Driven two-mode Jaynes–Cummings model: which of two sectors lies lower

A doublet (σz = ±1, σ₊ = σ₋† = |↑⟩⟨↓|) couples to untruncated oscillators a and b. In units of a's quantum,
H = a†a + 1.25b†b + 2.5σz + 0.1(abσ₊ + a†b†σ₋) + 0.5(σ₊ + σ₋).
E₁ is the lowest energy among the states that H connects to |0,0,↓⟩ (no quanta in a, none in b), and E₂ the same for |0,1,↓⟩. Enclose E₂ − E₁.

Bounds are rounded outwards (lower ones down, upper ones up), and pivots are rounded down. Gaps come from the printed numbers.

First sector. abσ₊ annihilates |0,0,↓⟩, and σ₊ and a†b†σ₋ alternately generate |0,0,↓⟩, |0,0,↑⟩, |1,1,↓⟩, |1,1,↑⟩, |2,2,↓⟩, …. In this chain d(n) = ⟨n|H|n⟩ and β(n) = ⟨n−1|H|n⟩², counting sites from 0.
|j,j,↓⟩: d(2j) = j + 1.25j − 2.5 = 2.25j − 2.5, β(2j) = 0.01j².
|j,j,↑⟩: d(2j+1) = j + 1.25j + 2.5 = 2.25j + 2.5, β(2j+1) = 0.25.
Thus d = −2.5, 2.5, −0.25, 4.75, 2, 7, 4.25, 9.25, … and β = 0, 0.25, 0.01, 0.25, 0.04, 0.25, 0.09, 0.25, ….

Second sector. abσ₊ annihilates |0,1,↓⟩, and σ₊ and a†b†σ₋ alternately generate |0,1,↓⟩, |0,1,↑⟩, |1,2,↓⟩, |1,2,↑⟩, |2,3,↓⟩, ….
|j,j+1,↓⟩: d(2j) = j + 1.25(j+1) − 2.5 = 2.25j − 1.25, β(2j) = 0.01j(j+1).
|j,j+1,↑⟩: d(2j+1) = j + 1.25(j+1) + 2.5 = 2.25j + 3.75, β(2j+1) = 0.25.
Thus d = −1.25, 3.75, 1, 6, 3.25, 8.25, 5.5, 10.5, … and β = 0, 0.25, 0.02, 0.25, 0.06, 0.25, 0.12, 0.25, ….

In the first sector, ψ = (10, −1) has Σψ² = 101 and Σdψ² = −250 + 2.5 = −247.5, and the links subtract 2(10√0.25) ≥ 10, so ⟨H⟩ ≤ (−247.5 − 10)/101 ≤ −2.549. For any weight q > 0, a link can lower the energy by at most qψ(n)² + (β/q)ψ(n−1)², by a completed square. So H ≥ diag R, with R(n) = d(n) − q(n) − β(n+1)/q(n+1) and q(0) = 0. In the second sector, q(2j) = j+1 and q(2j+1) = 5 give, for n ≥ 1,
R(2j) = 2.25j − 1.25 − (j+1) − 0.05 = 1.25j − 2.3,
R(2j+1) = 2.25j + 3.75 − 5 − 0.01(j+1) = 2.24j − 1.26.
Beyond site 3, R(n) ≥ R(4) = 0.2 ≥ x = −1.301, so there the pivots of H − x, eliminated inwards by p(n) = d(n) − x − β(n+1)/p(n+1), are at least q(n). From q(4) = 3, rounding down:
p(3): 7.301 − 0.06/3 → 7.281
p(2): 2.301 − 0.25/7.281 → 2.266
p(1): 5.051 − 0.02/2.266 → 5.042
p(0): 0.051 − 0.25/5.042 → 0.001
All are positive, so E₂ ≥ −1.301 > −2.549 ≥ E₁.

Conversely, for E₂, ψ = (10, −1) has Σψ² = 101 and Σdψ² = −125 + 3.75 = −121.25, and the links subtract 2(10√0.25) ≥ 10, so ⟨H⟩ ≤ (−121.25 − 10)/101 ≤ −1.299. For E₁, q(2j) = 2j and q(2j+1) = 5 give
R(2j) = 2.25j − 2.5 − 2j − 0.05 = 0.25j − 2.55,
R(2j+1) = 2.25j + 2.5 − 5 − 0.005(j+1) = 2.245j − 2.505.
Beyond site 3, R(n) ≥ R(4) = −2.05 ≥ x = −2.551, and from q(4) = 4:
p(3): 7.301 − 0.04/4 → 7.291
p(2): 2.301 − 0.25/7.291 → 2.266
p(1): 5.051 − 0.01/2.266 → 5.046
p(0): 0.051 − 0.25/5.046 → 0.001
Hence 1.248 ≤ E₂ − E₁ ≤ −1.299 + 2.551 = 1.252.

With more digits, and the two gaps' sum relative to the splitting of about 1.25:
last site kept | E₁ | E₂ | both gaps/splitting | decided | time
1 | [−2.549559, −2.549509] | [−1.299608, −1.299509] | 1.2e-4 | yes | 5 ms
2 | [−2.54955296, −2.54955201] | [−1.2995963, −1.2995943] | 2.4e-6 | yes | 5 ms
3 | [−2.5495526570, −2.5495526560] | [−1.2995956310, −1.2995956274] | 3.7e-9 | yes | 6 ms
So 1.2499570250 ≤ E₂ − E₁ ≤ 1.2499570296 from the last row, against 1.25 without the coupling. The last row's upper states have ⟨a†a⟩ ≈ 1.90e-5, ⟨b†b⟩ ≈ 1.90e-5 and ⟨σz⟩ ≈ −0.981, against ⟨a†a⟩ ≈ 3.81e-5, ⟨b†b⟩ ≈ 1.00 and ⟨σz⟩ ≈ −0.981 (uncertified).

With the couplings scaled by λ:
λ | E₂ − E₁
0.25 | [1.24999, 1.25000]
0.5 | [1.24999, 1.25000]
0.75 | [1.24998, 1.24999]
1 | [1.24995, 1.24996]
1.25 | [1.24989, 1.24990]
1.5 | [1.24979, 1.24980]
2 | [1.24937, 1.24938]